Keeping one direction of a positive remainder for a quadratic-plus-quartic potential in two dimensions

(a) A particle in two dimensions has H = −∇² + V with V = 9r⁴ + r²/4 (ħ²/2m = 1). E₀ is its lowest energy. Compare V with a solvable potential, then improve that bound by the Cauchy–Schwarz inequality.
(b) E₀ is its lowest energy with angular momentum ℓ = 1. The rest is as in (a).
(c) E₀ is its lowest energy with angular momentum ℓ = 3. The rest is as in (a).

Bounds are rounded outwards (lower ones down, upper ones up). Percentages come from the rounded numbers as printed.

(a) The ground state has no node, so work among radial states. Here ∇²ψ = ψ″ + ψ′/r, with weight r.

With the harmonic potential V₀ = 49r²/4, H₀ has levels eₙ = (7/2)(4n + 2). It has φ = e^(−7r²/4) at energy e₀ = 7 and a gap Δ = 14 above it. The remainder P = V − V₀ + 4 is nonnegative,
  V − V₀ + 4 = 9r⁴ − 12r² + 4 = 9(r² − 2/3)² ≥ 0
and dropping it gives E₀ ≥ 7 − 4 = 3.

Keep instead P ≥ |Pφ⟩⟨Pφ|/⟨P⟩ and H₀ ≥ e₀ + Δ(1 − |φ⟩⟨φ|). Their sum exceeds e₀ by at least the lower eigenvalue δ of a 2 × 2 matrix on the span of φ and Pφ, with trace Δ + ⟨P²⟩/⟨P⟩ and determinant Δ⟨P⟩. Averaging over the normalized φ², ⟨rⁿ⁺²⟩/⟨rⁿ⟩ = (n + 2)/7, so ⟨r²⟩ = 2/7, ⟨r⁴⟩ = 8/49, ⟨r⁶⟩ = 48/343 and ⟨r⁸⟩ = 384/2401. Then
  ⟨P⟩ = ⟨9r⁴ − 12r² + 4⟩ = 72/49 − 24/7 + 4 = 100/49
  ⟨P²⟩ = ⟨81r⁸ − 216r⁶ + 216r⁴ − 96r² + 16⟩ = 31104/2401 − 10368/343 + 1728/49 − 192/7 + 16 = 15760/2401
  trace = 14 + (15760/2401)/(100/49) = 4218/245 and determinant = 200/7
so E₀ ≥ 3 + δ = 3 + 2109/245 − √((2109/245)² − 200/7) > 4.860. From above, φ itself gives E₀ ≤ 3 + 100/49 = 247/49 < 5.041.

Take ψ = (1 + r²)φ with φ = e^(−9r²/4), so that ψ′/φ = −9r³/2 − 5r/2. Averaging over the normalized φ², ⟨rⁿ⁺²⟩/⟨rⁿ⟩ = (n + 2)/9, so ⟨r²⟩ = 2/9, ⟨r⁴⟩ = 8/81, ⟨r⁶⟩ = 16/243 and ⟨r⁸⟩ = 128/2187. Then
  norm = ⟨r⁴ + 2r² + 1⟩ = 8/81 + 4/9 + 1 = 125/81
  kinetic = ⟨81r⁶/4 + 45r⁴/2 + 25r²/4⟩ = 4/3 + 20/9 + 25/18 = 89/18
  potential = ⟨9r⁸ + 73r⁶/4 + 19r⁴/2 + r²/4⟩ = 128/243 + 292/243 + 76/81 + 1/18 = 49/18
and E₀ ≤ (89/18 + 49/18)/(125/81) = 621/125 = 4.968.

So 4.860 ≤ E₀ ≤ 4.968, a gap of 2.2% of the zero-point energy. Numerically (uncertified) E₀ ≈ 4.9554. On the same scale the lower bounds 3.000 and 4.860 miss it by 39% and 1.9%, and the upper bounds 5.041 and 4.968 by 1.7% and 0.25%. The projection recovers 95% of what dropping P lost.

(b) Writing ψ = re^(iθ)f(r) makes f a radial function in 4 dimensions, with ∇²f = f″ + 3f′/r and weight r³.

With the harmonic potential V₀ = 81r²/4, H₀ has levels eₙ = (9/2)(4n + 4). It has φ = e^(−9r²/4) at energy e₀ = 18 and a gap Δ = 18 above it. The remainder P = V − V₀ + 100/9 is nonnegative,
  V − V₀ + 100/9 = 9r⁴ − 20r² + 100/9 = 9(r² − 10/9)² ≥ 0
and dropping it gives E₀ ≥ 18 − 100/9 = 62/9.

Averaging over the normalized φ², ⟨rⁿ⁺²⟩/⟨rⁿ⟩ = (n + 4)/9, so ⟨r²⟩ = 4/9, ⟨r⁴⟩ = 8/27, ⟨r⁶⟩ = 64/243 and ⟨r⁸⟩ = 640/2187. Then
  ⟨P⟩ = ⟨9r⁴ − 20r² + 100/9⟩ = 8/3 − 80/9 + 100/9 = 44/9
  ⟨P²⟩ = ⟨81r⁸ − 360r⁶ + 600r⁴ − 4000r²/9 + 10000/81⟩ = 640/27 − 2560/27 + 1600/9 − 16000/81 + 10000/81 = 880/27
  trace = 18 + (880/27)/(44/9) = 74/3 and determinant = 88
so E₀ ≥ 62/9 + δ = 62/9 + 37/3 − √((37/3)² − 88) = 173/9 − √577/3 > 11.215. From above, φ itself gives E₀ ≤ 62/9 + 44/9 = 106/9 < 11.778.

Take f = (1 + r²)φ with φ = e^(−5r²/2), so that f′/φ = −5r³ − 3r. Averaging over the normalized φ², ⟨rⁿ⁺²⟩/⟨rⁿ⟩ = (n + 4)/10, so ⟨r²⟩ = 2/5, ⟨r⁴⟩ = 6/25, ⟨r⁶⟩ = 24/125 and ⟨r⁸⟩ = 24/125. Then
  norm = ⟨r⁴ + 2r² + 1⟩ = 6/25 + 4/5 + 1 = 51/25
  kinetic = ⟨25r⁶ + 30r⁴ + 9r²⟩ = 24/5 + 36/5 + 18/5 = 78/5
  potential = ⟨9r⁸ + 73r⁶/4 + 19r⁴/2 + r²/4⟩ = 216/125 + 438/125 + 57/25 + 1/10 = 1903/250
and E₀ ≤ (78/5 + 1903/250)/(51/25) = 5803/510 < 11.379.

So 11.215 ≤ E₀ ≤ 11.379, a gap of 1.4% of the height above the bottom of the well. Numerically (uncertified) E₀ ≈ 11.3554. On the same scale the lower bounds 6.888 and 11.215 miss it by 39% and 1.2%, and the upper bounds 11.778 and 11.379 by 3.7% and 0.21%. The projection recovers 97% of what dropping P lost.

(c) Writing ψ = r³e^(3iθ)f(r) makes f a radial function in 8 dimensions, with ∇²f = f″ + 7f′/r and weight r⁷.

With the harmonic potential V₀ = 81r²/4, H₀ has levels eₙ = (9/2)(4n + 8). It has φ = e^(−9r²/4) at energy e₀ = 36 and a gap Δ = 18 above it. The remainder P = V − V₀ + 100/9 is nonnegative,
  V − V₀ + 100/9 = 9r⁴ − 20r² + 100/9 = 9(r² − 10/9)² ≥ 0
and dropping it gives E₀ ≥ 36 − 100/9 = 224/9.

Averaging over the normalized φ², ⟨rⁿ⁺²⟩/⟨rⁿ⟩ = (n + 8)/9, so ⟨r²⟩ = 8/9, ⟨r⁴⟩ = 80/81, ⟨r⁶⟩ = 320/243 and ⟨r⁸⟩ = 4480/2187. Then
  ⟨P⟩ = ⟨9r⁴ − 20r² + 100/9⟩ = 80/9 − 160/9 + 100/9 = 20/9
  ⟨P²⟩ = ⟨81r⁸ − 360r⁶ + 600r⁴ − 4000r²/9 + 10000/81⟩ = 4480/27 − 12800/27 + 16000/27 − 32000/81 + 10000/81 = 1040/81
  trace = 18 + (1040/81)/(20/9) = 214/9 and determinant = 40
so E₀ ≥ 224/9 + δ = 224/9 + 107/9 − √((107/9)² − 40) = 331/9 − √8209/9 > 26.710. From above, φ itself gives E₀ ≤ 224/9 + 20/9 = 244/9 < 27.112.

Take f = (1 + 3r²)φ with φ = e^(−3r²), so that f′/φ = −18r³. Averaging over the normalized φ², ⟨rⁿ⁺²⟩/⟨rⁿ⟩ = (n + 8)/12, so ⟨r²⟩ = 2/3, ⟨r⁴⟩ = 5/9, ⟨r⁶⟩ = 5/9 and ⟨r⁸⟩ = 35/54. Then
  norm = ⟨9r⁴ + 6r² + 1⟩ = 5 + 4 + 1 = 10
  kinetic = ⟨324r⁶⟩ = 180
  potential = ⟨81r⁸ + 225r⁶/4 + 21r⁴/2 + r²/4⟩ = 105/2 + 125/4 + 35/6 + 1/6 = 359/4
and E₀ ≤ (180 + 359/4)/10 = 1079/40 = 26.975.

So 26.710 ≤ E₀ ≤ 26.975, a gap of 0.98% of the height above the bottom of the well. Numerically (uncertified) E₀ ≈ 26.9407. On the same scale the lower bounds 24.888 and 26.710 miss it by 7.6% and 0.86%, and the upper bounds 27.112 and 26.975 by 0.64% and 0.13%. The projection recovers 89% of what dropping P lost.